A Landau-level droplet of eight spin-polarized fermions at L = 39 with V₁ and V₃ repulsion: bounds from smaller clusters

Eight spin-polarized fermions in the plane are restricted to one Landau level, with orbitals of angular momentum 0, 1, 2, … and total angular momentum L = 39, which leaves 52 states. A pair of relative angular momentum m (odd) has the energy V_m = 1 at m = 1, 0.5 at m = 3 and 0 beyond. Bound the least interaction energy E.

Bounds are rounded outwards (lower ones down, upper ones up), the certificate's constant down, and the first term of each S(x) up. Gaps come from the printed numbers.

The energy is Σ V_m n_m, where n_m ≥ 0 is the mean number of pairs with that m, so conditions on the n_m bound it from below. The m of the 28 pairs sum to 8/2 times the part of L that isn't in the centre of mass, so Σ m n_m ≤ 8·39/2 = 156, a mean m ≤ 39/7. That allows n₅ = 28, so it gives only E ≥ 0.

The guiding-centre structure factor at wave number √x is a mean square. Averaged over directions, that says S(x) = 4 exp(x/2) + Σ n_m L_m(x) ≥ 0, with Laguerre's L_m. With the first term rounded up, that optimum has S(0.7) ≈ 5.68 + 28·(−0.573) ≈ −10.4. Imposing it at 19 points up to x = 5 gives 7.37, at n₁ ≈ 7.38, n₅ ≈ 11.62, n₉ ≈ 7.41, n₁₁ ≈ 0.0210 and n₁₅ ≈ 1.57 (rounded afterwards). The rounded certificate is V_m ≥ 0.8173 − 0.0654 m + 0.813 L_m(0.6) + 0.00305 L_m(4) + 0.017 L_m(5) for m = 1, 3, …, 39, so E ≥ 28·0.8173 − 0.0654·156 − 0.813·5.4 − 0.00305·29.56 − 0.017·48.73 ≥ 7.37.

Clusters give another bound. Let e_k(M) be the least energy of k particles with angular momentum M. Any k of the eight have the same energy per pair as the whole, and a mean internal M ≤ 39(k − 1)/7, so the lower convex hull of e_k over all M ≤ 39 bounds that energy. Only M near the mean are listed, but the hull also takes in the others, bounded by diagonalization or by the hull for k − 1.
k = 3, mean M ≤ 78/7: for M = 7 to 16, e₃ ≥ 1.5, 1.1718, 0.5828, 0.5828, 0.5828, 0.1504, 0.1504, 0.1504, 0, 0. The hull rests on M = 9 and 12, so E ≥ (28/3)·[(2/7)·0.5828 + (5/7)·0.1504] ≥ 2.55.
k = 4, mean M ≤ 117/7: for M = 12 to 21, e₄ ≥ 2.4222, 2.0147, 1.6512, 1.6512, 1.3813, 1.3813, 0.9021, 0.9021, 0.8592, 0.8592. The hull rests on M = 14 and 18, so E ≥ (28/6)·[(9/28)·1.6512 + (19/28)·0.9021] ≥ 5.33.
k = 5, mean M ≤ 156/7: for M = 18 to 27, e₅ ≥ 3.6409, 3.2287, 2.9815, 2.9815, 2.7362, 2.3471, 2.3471, 2.0899, 1.9569, 1.8348. The hull rests on M = 20 and 23, so E ≥ (28/10)·[(5/21)·2.9815 + (16/21)·2.3471] ≥ 6.99.
k = 6, mean M ≤ 195/7: for M = 23 to 32, e₆ ≥ 5.7134, 5.4495, 4.9941, 4.7711, 4.4505, 4.4505, 4.1471, 3.9943, 3.6267, 3.5845. The hull rests on M = 27 and 31, so E ≥ (28/15)·[(11/14)·4.4505 + (3/14)·3.6267] ≥ 7.97.
k = 7, mean M ≤ 234/7: for M = 29 to 38, e₇ ≥ 7.8357, 7.712, 7.2562, 6.9262, 6.603, 6.5387, 6.0644, 6.0329, 5.8811, 5.531. The hull rests on M = 28 and 35, so E ≥ (28/21)·[(11/49)·7.8357 + (38/49)·6.0644] ≥ 8.61.

From above, the best single configuration, in the orbitals 1, 2, 3, 4, 5, 7, 8, 9, has n₁, n₃, …, n₁₅ ≈ 7.31, 5.23, 4.45, 3.94, 2.91, 1.94, 1.20, 0.65 and, from all its unrounded n_m, E ≤ 9.93. Diagonalization gives 6.71, 5.21, 5.29, 3.67, 2.69, 1.96, 1.22, 0.78 and E ≤ 9.32.
bound | largest matrix | E ≥ | gap/9.32 | time
pairs | 1 | 0.00 | 100% | –
pairs and S(x) | 1 | 7.37 | 21% | 20 ms
k = 3 | 21 | 2.55 | 73% | 10 ms
k = 4 | 64 | 5.33 | 43% | 20 ms
k = 5 | 333 | 6.99 | 25% | 0.1 s
k = 6 | 532 | 7.97 | 14% | 0.2 s
k = 7 | 248 | 8.61 | 7.6% | 70 ms

For L = 36 to 41, the best of these methods, rerun at each L, put E in [9.48, 9.87], [9.19, 9.87], [8.90, 9.74], [8.61, 9.32], [8.32, 8.90], [8.04, 8.66].